Gap of an XYZ ferromagnet at its factorizing field on the martini lattice

Spins ½ sit on the martini lattice, a honeycomb with every second site replaced by a triangle (each triangle site has 2 triangle bonds and 1 linking bond; each lone site has 3 linking bonds). H sums a term h over the bonds: P + (3/2)Q on triangle bonds and P + Q on linking bonds, where P projects on |↑↑⟩ − 2|↓↓⟩ and Q on the singlet. Bound the least nonzero level Δ in the limit of large tori.

All bounds are rounded outwards (lower ones down, upper ones up). The percentage width comes from the printed bounds.

In Pauli matrices, h = 5/8 − (23/40)XX′ − (7/40)YY′ − (1/8)ZZ′ − (3/20)(Z + Z′) on triangle bonds and h = 1/2 − (9/20)XX′ − (1/20)YY′ − (3/20)(Z + Z′) on linking bonds. The two uniform products of |↑⟩ ± (√2/2)|↓⟩ have zero energy, and overlap by 1/3 per site.

Upper bounds. Call one ground state's spin 0 and the orthogonal spin 1. Then h on triangle bonds gives 01 the energy 23/20 and 11 the energy 1/5, with amplitude −7/20 for 01 ↔ 10 and −√2/5 for 01 ↔ 11; h on linking bonds gives 01 the energy 9/10 and 11 the energy 1/5, with amplitude −1/10 for 01 ↔ 10 and −√2/5 for 01 ↔ 11. Waves of a few flips become orthogonal to both ground states on large tori. One flip spread evenly over all sites costs 3/2 × 4/5 + 3/2 × 4/5 = 12/5. The normalized uniform waves of one flip on triangle sites, one flip on lone sites, two on triangle bonds and two on linking bonds have the matrix [[5/2,−√3/10,−2√2/5,−√2/5], [−√3/10,27/10,0,−√6/5], [−2√2/5,0,18/5,0], [−√2/5,−√6/5,0,43/10]], whose lowest level gives Δ ≤ 2.13. Bloch waves of all configurations within 1, 2, 3, 4 moves of one flip (10, 29, 97, 349 per cell, 0.1 s) give 2.13, 1.97, 1.92, 1.91, and 46.5% of the best one's weight is on single flips. Allowing up to 5 moves gains nothing in the first 3 digits.

Lower bounds come from H² ≥ γH. In H², products of disjoint bonds are ≥ 0, and adjacent ones obey {h,h′} ≥ −c(h + h′), with c set by the worse parity sector of three spins:
linking then linking, on ↑↑↑, ↓↓↑, ↓↑↓, ↑↓↓: h + h′ = [[4,−4,0,−4], [−4,13,−5,0], [0,−5,10,−5], [−4,0,−5,13]]/10, {h,h′} = [[8,−28,40,−28], [−28,80,−65,41], [40,−65,50,−65], [−28,41,−65,80]]/100, c = 3/10
linking then triangle, on ↓↑↑, ↑↓↑, ↑↑↓, ↓↓↓: h + h′ = [[14,−10,0,−8], [−10,25,−15,0], [0,−15,19,−8], [−8,0,−8,32]]/20, {h,h′} = [[40,−95,107,−104], [−95,150,−105,100], [107,−105,60,−124], [−104,100,−124,256]]/200, c = 0.3559 ≤ 0.356
triangle then triangle, on ↓↑↑, ↑↓↑, ↑↑↓, ↓↓↓: h + h′ = [[19,−15,0,−8], [−15,30,−15,0], [0,−15,19,−8], [−8,0,−8,32]]/20, {h,h′} = [[120,−285,289,−248], [−285,450,−285,240], [289,−285,120,−248], [−248,240,−248,512]]/400, c = 169/380
Also h ≤ h² ≤ (3/2)h on triangle bonds and h² = h on linking bonds. So the weakest bonds, the triangle ones, are left with γ = 1 − 2 × 0.356 − 2 × 169/380 ≈ −0.60, which proves nothing.

Knabe's argument squares the star of bonds at each site, which counts each adjacent pair once and each h² twice. The star of 3 at triangle sites has gap ≥ 0.768 and the star of 3 at lone sites has gap (15 − √61)/10 ≥ 0.718. Then the weakest bonds, the triangle ones, are left with γ = 0.768 + 0.768 − 3/2, and Δ ≥ 0.036.
The triangles of bonds have gap 7/5. Square each instead, correct the count of h², and pay c for the adjacent pairs left over. Then the weakest bonds, the linking ones, are left with γ = 1 − 2 × 0.356 − 2 × 0.3 ≈ −0.31, which proves nothing.

A semidefinite program instead splits H² − γH, sharing out its nearby products and each P and Q among clusters so that every cluster's operator is ≥ 0:
clusters added | shapes so far | unknown weights | Δ ≥ | seconds
three connected sites | 3 | 8 | 0.142 | 0.03
a site with its neighbours and all their mutual bonds | 5 | 21 | 0.537 | 0.06
all connected sets of 4 | 7 | 36 | 0.537 | 0.08
all connected sets of 5 | 12 | 95 | 0.591 | 0.2
Without the products of disjoint bonds, the last row would give 0.533.

So 0.591 ≤ Δ ≤ 1.91, a width of 69% of the upper bound.